A lower bound worked in full for the methylenecyclopropene radical cation (C₄H₄⁺), (3e, 4o)

The model geometry is planar C2v, with these bond lengths in Å: C1–C2 1.41; C2–C3, C2–C4 1.39; C3–C4 1.36; C1–H1, C1–H2 1.09; C3–H3, C4–H4 1.09. Angles: H1–C1–C2 120°, H3–C3–C2 150°. H is the Coulomb Hamiltonian of 3 electrons in the 4 natural orbitals of a ²B₁ CASSCF/cc-pVDZ solution, with 12 inner orbitals (8 a₁, 4 b₂) kept full.

Orbitals (C2v labels; main atomic weights):
1 (b₁): π(C–C); C3/C4 2p 64%, C2 2p 33%
2 (b₁): mixed π; C1 2p 78%, C3/C4 2p 13%
3 (a₂): π*(C3–C4); C3/C4 2p 98%
4 (b₁): π*(C–C); C2 2p 57%, C3/C4 2p 22%

With E_pq = Σ_σ a†_pσ a_qσ, and leaving out the constant energy of the nuclei and inner orbitals, H = Σ h_pq E_pq + ½ Σ (pq|rs)(E_pq E_rs − δ_qr E_ps). The integrals below, rounded to whole millihartrees (mEh), define this finite model, whose lower bounds say nothing about the continuum. Those not related to them by permutation symmetry are zero.
h₁₁ = −1437, h₂₂ = −1115, h₃₃ = −1007, h₄₄ = −983, h₁₂ = −15, h₁₄ = 65, h₂₄ = 93
(11|11) = 435, (22|22) = 460, (33|33) = 502, (44|44) = 464, (11|22) = 272, (11|33) = 433, (11|44) = 413, (22|33) = 235, (22|44) = 338, (33|44) = 367
(12|12) = 37, (13|13) = 101, (14|14) = 86, (23|23) = 17, (24|24) = 67, (34|34) = 37
(11|12) = −31, (11|14) = −19, (11|24) = −66, (12|14) = −37, (12|22) = 57, (12|24) = 30, (12|33) = −64, (12|44) = 12, (13|23) = −40, (13|34) = 52, (14|22) = −29, (14|24) = 5, (14|33) = 43, (14|44) = −74, (22|24) = 76, (23|34) = −24, (24|33) = −75, (24|44) = −42

Enclose its lowest doublet energy E by a trial state and a certificate short enough to check.

Energy bounds are rounded outwards (lower ones down, upper ones up), and floors on eigenvalues and the certificate's constant are rounded down. Gaps come from the printed energies.

The determinant Φ with occupations |2100⟩ has E₀ = 2h₁₁ + h₂₂ + (11|11) + 2(11|22) − (12|12) = −3047. These orthogonal functions have its spin:
E₃₁²Φ/2, with coupling to Φ (13|13) = 101, lies −2h₁₁ + 2h₃₃ − (11|11) + (33|33) − 2(11|22) + 2(22|33) + (12|12) − (23|23) = 873 above it
E₄₁²Φ/2, with coupling to Φ (14|14) = 86, lies −2h₁₁ + 2h₄₄ − (11|11) + (44|44) − 2(11|22) + 2(22|44) + (12|12) − (24|24) = 1039 above it
E₃₁E₃₂Φ, with coupling to Φ (13|23) = −40
E₂₁E₄₂Φ, with squared norm 2 and coupling to Φ −h₁₄ − (11|14) + 2(12|24) − (14|22) = 43
E₂₁E₄₁Φ, with coupling to Φ (12|14) = −37
On Φ and these, H − E₀ has the lower triangle [0; 101, 873; 86, 37, 1039; −40, 103, 0, 863; 43, −52, 8, −24, 991; −37, −24, 127, 0, −103, 903]. The coefficients 1, −0.12, −0.08, 0.06, −0.04, 0.04 give E ≤ −3047 − 25.2004/1.0292 ≤ −3071.48. Full CI, which is numerically exact, gives E ≤ −3072.247, so the correlation energy E₀ − E is 25.247 mEh.

On 3 electrons, H is a sum over pairs of K = (h + h′)/2 + v, where h and h′ act on the pair's two electrons and v is their repulsion. A doublet has on average 1.5 singlet and 1.5 triplet pairs. Each costs at least K's lowest eigenvalue for its spin (the D condition). The normalized pair 11 has 2×(−1437)/2 + 435 = −1002.0, and 12 has (−1437 − 1115)/2 + 272 ± 37. Here are K's blocks, as rounded lower triangles, each with a floor on its eigenvalues that was proved by exact elimination.
Singlet 11, 12, 14, 22, 24, 33, 44: [−1002.0; −54.4, −967.0; 19.1, −56.5, −711.0; 37.0, 70.0, 42.4, −655.0; −52.3, 33.5, 9.5, 173.2, −644.0; 101.0, −56.6, 73.5, 17.0, −33.9, −505.0; 86.0, 7.1, −58.7, 67.0, 6.4, 37.0, −519.0] ≥ −1072.5
Singlet 13, 23, 34: [−688.0; −111.5, −809.0; 127.5, −52.5, −591.0] ≥ −877.3
Triplet 12, 14, 24: [−1041.0; 17.5, −883.0; 26.5, −0.5, −778.0] ≥ −1045.6
Triplet 13, 23, 34: [−890.0; −31.5, −843.0; −23.5, 4.5, −665.0] ≥ −907.4
So E ≥ −1.5×1072.5 − 1.5×1045.6 ≥ −3177.2, a gap of 416% of the correlation energy.

Holes give the Q condition. The full shell has the Fock elements F₁₁ = −1437 + 435 + 2×272 − 37 + 2×433 − 101 + 2×413 − 86 = 1010, F₂₂ = −1115 + 460 + 2×272 − 37 + 2×235 − 17 + 2×338 − 67 = 914, F₃₃ = −1007 + 502 + 2×433 − 101 + 2×235 − 17 + 2×367 − 37 = 1410, F₄₄ = −983 + 464 + 2×413 − 86 + 2×338 − 67 + 2×367 − 37 = 1527, F₁₂ = −58, F₁₄ = −82 and F₂₄ = −94, and the energy tr(h + F) = 319. Its 5 holes have −F for h and the same repulsion, and form 4 singlet and 6 triplet pairs.
Singlet 11, 12, 14, 22, 24, 33, 44: [−70.0; −23.3, −172.0; 2.1, −79.5, −135.3; 37.0, 101.1, 42.4, 3.0; −52.3, 21.5, 31.5, 140.7, −205.3; 101.0, −56.6, 73.5, 17.0, −33.9, −203.0; 86.0, 7.1, −75.7, 67.0, −26.2, 37.0, −299.5] ≥ −381.0
Singlet 13, 23, 34: [−71.0; −89.5, −329.0; 115.5, −75.5, −330.3] ≥ −407.0
Triplet 12, 14, 24: [−246.0; −5.5, −307.3; 38.5, 21.5, −339.3] ≥ −362.1
Triplet 13, 23, 34: [−273.0; −9.5, −363.0; −11.5, 27.5, −404.3] ≥ −418.3
So E ≥ 319 − 4×407.0 − 6×418.3 = −3818.8, a gap of 2957%.

Subtracting squares first does better. Let γ_pq = ⟨E_pq⟩ and Γ_pq,rs = Σ_στ ⟨a†_pσ a†_qτ a_sτ a_rσ⟩ = Γ_qp,sr = Γ_rs,pq in a real state, so that ⟨H⟩ = Σ h_pq γ_pq + ½ Σ (pr|qs) Γ_pq,rs. ‖B‖² is ⟨B†B⟩ summed over any spin components, P†_pq = a†_p↑a†_q↓ + a†_q↑a†_p↓ (one term if p = q), and σ_pq = a†_p σ a_q with Pauli's matrices.
s₁ = ‖E₁₂ + 0.97E₂₂ + 0.1E₄₂ − 0.97‖² = 0.9409 + 0.0691γ₂₂ − 1.94γ₁₂ − 0.194γ₂₄ + Γ₁₂,₂₁ + 0.9409Γ₂₂,₂₂ + 0.01Γ₂₄,₄₂ + 1.94Γ₁₂,₂₂ + 0.2Γ₁₂,₂₄ + 0.194Γ₂₂,₂₄
s₂ = ‖P†₁₁ + 0.87P†₂₂ + 0.12P†₃₃ + 0.09P†₄₄‖² = 1.7794 − γ₁₁ − 0.7569γ₂₂ − 0.0144γ₃₃ − 0.0081γ₄₄ + 0.5Γ₁₁,₁₁ + 0.37845Γ₂₂,₂₂ + 0.0072Γ₃₃,₃₃ + 0.00405Γ₄₄,₄₄ + 0.87Γ₁₁,₂₂ + 0.12Γ₁₁,₃₃ + 0.09Γ₁₁,₄₄ + 0.1044Γ₂₂,₃₃ + 0.0783Γ₂₂,₄₄ + 0.0108Γ₃₃,₄₄
s₃ = ‖E₁₄ − 0.34E₁₂ + 0.11E₄₁ − 0.09E₂₁‖² = 0.0202γ₁₁ + 0.1156γ₂₂ + γ₄₄ − 0.68γ₂₄ + 0.1237Γ₁₂,₂₁ + 1.0121Γ₁₄,₄₁ + 0.0612Γ₁₁,₂₂ − 0.2548Γ₁₁,₂₄ + 0.22Γ₁₁,₄₄ − 0.6998Γ₁₂,₄₁
s₄ = ‖E₁₄ − 0.86E₂₂ + 0.1E₄₁ + 0.84‖² = 0.7056 + 0.01γ₁₁ − 0.7052γ₂₂ + γ₄₄ + 1.848γ₁₄ + 1.01Γ₁₄,₄₁ + 0.7396Γ₂₂,₂₂ + 0.2Γ₁₁,₄₄ − 1.892Γ₁₂,₄₂
s₅ = ‖E₁₃ + 0.12E₃₁ − 0.06E₃₂‖² = 0.0144γ₁₁ + 0.0036γ₂₂ + γ₃₃ − 0.0144γ₁₂ + 1.0144Γ₁₃,₃₁ + 0.0036Γ₂₃,₃₂ + 0.24Γ₁₁,₃₃ − 0.12Γ₁₂,₃₃ − 0.0144Γ₁₃,₃₂
s₆ = ‖σ₁₄ − 0.09σ₄₁ + 0.08σ₂₁ − 0.06σ₂₂‖² = 0.0435γ₁₁ + 0.0108γ₂₂ + 3γ₄₄ − 0.0288γ₁₂ − 0.0128Γ₁₂,₁₂ − 0.0064Γ₁₂,₂₁ − 2.0162Γ₁₄,₁₄ − 1.0081Γ₁₄,₄₁ − 0.0108Γ₂₂,₂₂ − 0.48Γ₁₁,₂₄ + 0.54Γ₁₁,₄₄ + 0.0288Γ₁₂,₁₄ + 0.0288Γ₁₂,₂₂ + 0.2184Γ₁₂,₂₄ + 0.0144Γ₁₂,₄₁ + 0.1092Γ₁₂,₄₂
s₇ = ‖σ₃₃‖² = 3γ₃₃ − 3Γ₃₃,₃₃
s₈ = ‖E₂₃ + 0.99E₃₄ − 0.62E₄₃‖² = 1.3844γ₃₃ + 0.9801γ₄₄ + Γ₂₃,₃₂ + 1.3645Γ₃₄,₄₃ − 1.24Γ₂₃,₃₄ + 1.98Γ₂₄,₃₃ − 1.2276Γ₃₃,₄₄

In ⟨H⟩ − 68s₁ − 37s₂ − 96s₃ − 32s₄ − 75.4s₅ − 53.2s₆ − 47.5s₇ − 22.1s₈, these coefficients change:
constant: −0.9409×68 − 1.7794×37 − 0.7056×32 ≥ −152.4
γ₁₁: −1437 + 37 − 0.0202×96 − 0.01×32 − 0.0144×75.4 − 0.0435×53.2 ≈ −1405.66
γ₂₂: −1115 − 0.0691×68 + 0.7569×37 − 0.1156×96 + 0.7052×32 − 0.0036×75.4 − 0.0108×53.2 ≈ −1081.07
γ₃₃: −1007 + 0.0144×37 − 75.4 − 3×47.5 − 1.3844×22.1 ≈ −1254.96
γ₄₄: −983 + 0.0081×37 − 96 − 32 − 3×53.2 − 0.9801×22.1 ≈ −1291.96
γ₁₂: −30 + 1.94×68 + 0.0144×75.4 + 0.0288×53.2 ≈ 104.54
γ₁₄: 130 − 1.848×32 ≈ 70.86
γ₂₄: 186 + 0.194×68 + 0.68×96 ≈ 264.47
Γ₁₁,₁₁: 217.5 − 0.5×37 = 199
Γ₁₂,₁₂: 272 + 0.0128×53.2 ≈ 272.68
Γ₁₂,₂₁: 37 − 68 − 0.1237×96 + 0.0064×53.2 ≈ −42.53
Γ₁₃,₃₁: 101 − 1.0144×75.4 ≈ 24.51
Γ₁₄,₁₄: 413 + 2.0162×53.2 ≈ 520.26
Γ₁₄,₄₁: 86 − 1.0121×96 − 1.01×32 + 1.0081×53.2 ≈ 10.15
Γ₂₂,₂₂: 230 − 0.9409×68 − 0.37845×37 − 0.7396×32 + 0.0108×53.2 ≈ 128.92
Γ₂₃,₃₂: 17 − 0.0036×75.4 − 22.1 ≈ −5.37
Γ₂₄,₄₂: 67 − 0.01×68 = 66.32
Γ₃₃,₃₃: 251 − 0.0072×37 + 3×47.5 ≈ 393.23
Γ₃₄,₄₃: 37 − 1.3645×22.1 ≈ 6.84
Γ₄₄,₄₄: 232 − 0.00405×37 ≈ 231.85
Γ₁₁,₂₂: 37 − 0.87×37 − 0.0612×96 ≈ −1.07
Γ₁₁,₂₄: −74 + 0.2548×96 + 0.48×53.2 ≈ −24
Γ₁₁,₃₃: 101 − 0.12×37 − 0.24×75.4 ≈ 78.46
Γ₁₁,₄₄: 86 − 0.09×37 − 0.22×96 − 0.2×32 − 0.54×53.2 ≈ 26.42
Γ₁₂,₁₄: −132 − 0.0288×53.2 ≈ −133.53
Γ₁₂,₂₂: 114 − 1.94×68 − 0.0288×53.2 ≈ −19.45
Γ₁₂,₂₄: 60 − 0.2×68 − 0.2184×53.2 ≈ 34.78
Γ₁₂,₃₃: −80 + 0.12×75.4 ≈ −70.95
Γ₁₂,₄₁: −74 + 0.6998×96 − 0.0144×53.2 ≈ −7.59
Γ₁₂,₄₂: −58 + 1.892×32 − 0.1092×53.2 ≈ −3.27
Γ₁₃,₃₂: −80 + 0.0144×75.4 ≈ −78.91
Γ₂₂,₂₄: 152 − 0.194×68 ≈ 138.81
Γ₂₂,₃₃: 17 − 0.1044×37 ≈ 13.14
Γ₂₂,₄₄: 67 − 0.0783×37 ≈ 64.1
Γ₂₃,₃₄: −48 + 1.24×22.1 ≈ −20.6
Γ₂₄,₃₃: −48 − 1.98×22.1 ≈ −91.76
Γ₃₃,₄₄: 37 − 0.0108×37 + 1.2276×22.1 ≈ 63.73
Sharing each, unrounded, among its equal moments gives new integrals, and a new K.
Singlet 11, 12, 14, 22, 24, 33, 44: [−1007.66; −6.88, −1013.22; −1.82, −4.44, −818.40; −1.07, 23.20, 42.43, −823.22; −16.97, 33.47, 43.13, 191.66, −782.20; 78.46, −50.17, 73.54, 13.14, −64.88, −468.50; 26.42, 7.07, −79.60, 64.10, 34.11, 63.73, −828.26] ≥ −1021.60
Singlet 13, 23, 34: [−872.80; −77.32, −938.39; 112.72, −19.18, −899.62] ≥ −1021.45
Triplet 12, 14, 24: [−928.15; 3.14, −838.70; 1.31, 33.13, −914.84] ≥ −928.28
Triplet 13, 23, 34: [−921.83; 1.59, −927.65; −8.72, −1.42, −913.31] ≥ −928.23
So E ≥ −152.4 − 1.5×1021.60 − 1.5×928.28 = −3077.22, a gap of 20%, and with the short trial state −3077.22 ≤ E ≤ −3071.48.

What each square buys, with the weights optimized afresh each time:
square | E ≥ with those up to it | E ≥ with all but it
s₁ | −3112.3 | −3146.3
s₂ | −3109.9 | −3099.5
s₃ | −3092.0 | −3095.6
s₄ | −3087.5 | −3086.1
s₅ | −3082.5 | −3079.3
s₆ | −3078.2 | −3080.6
s₇ | −3077.5 | −3078.2
s₈ | −3076.5 | −3077.5

A semidefinite program over all squares of aa, a†a† and a†a (DQG) certifies −3073.979 (a gap of 6.9%, in 0.02 s). Adding T1 and T2′, the sums of two squares of cubic operators whose three-electron terms cancel, gives −3072.248 (exact but for rounding).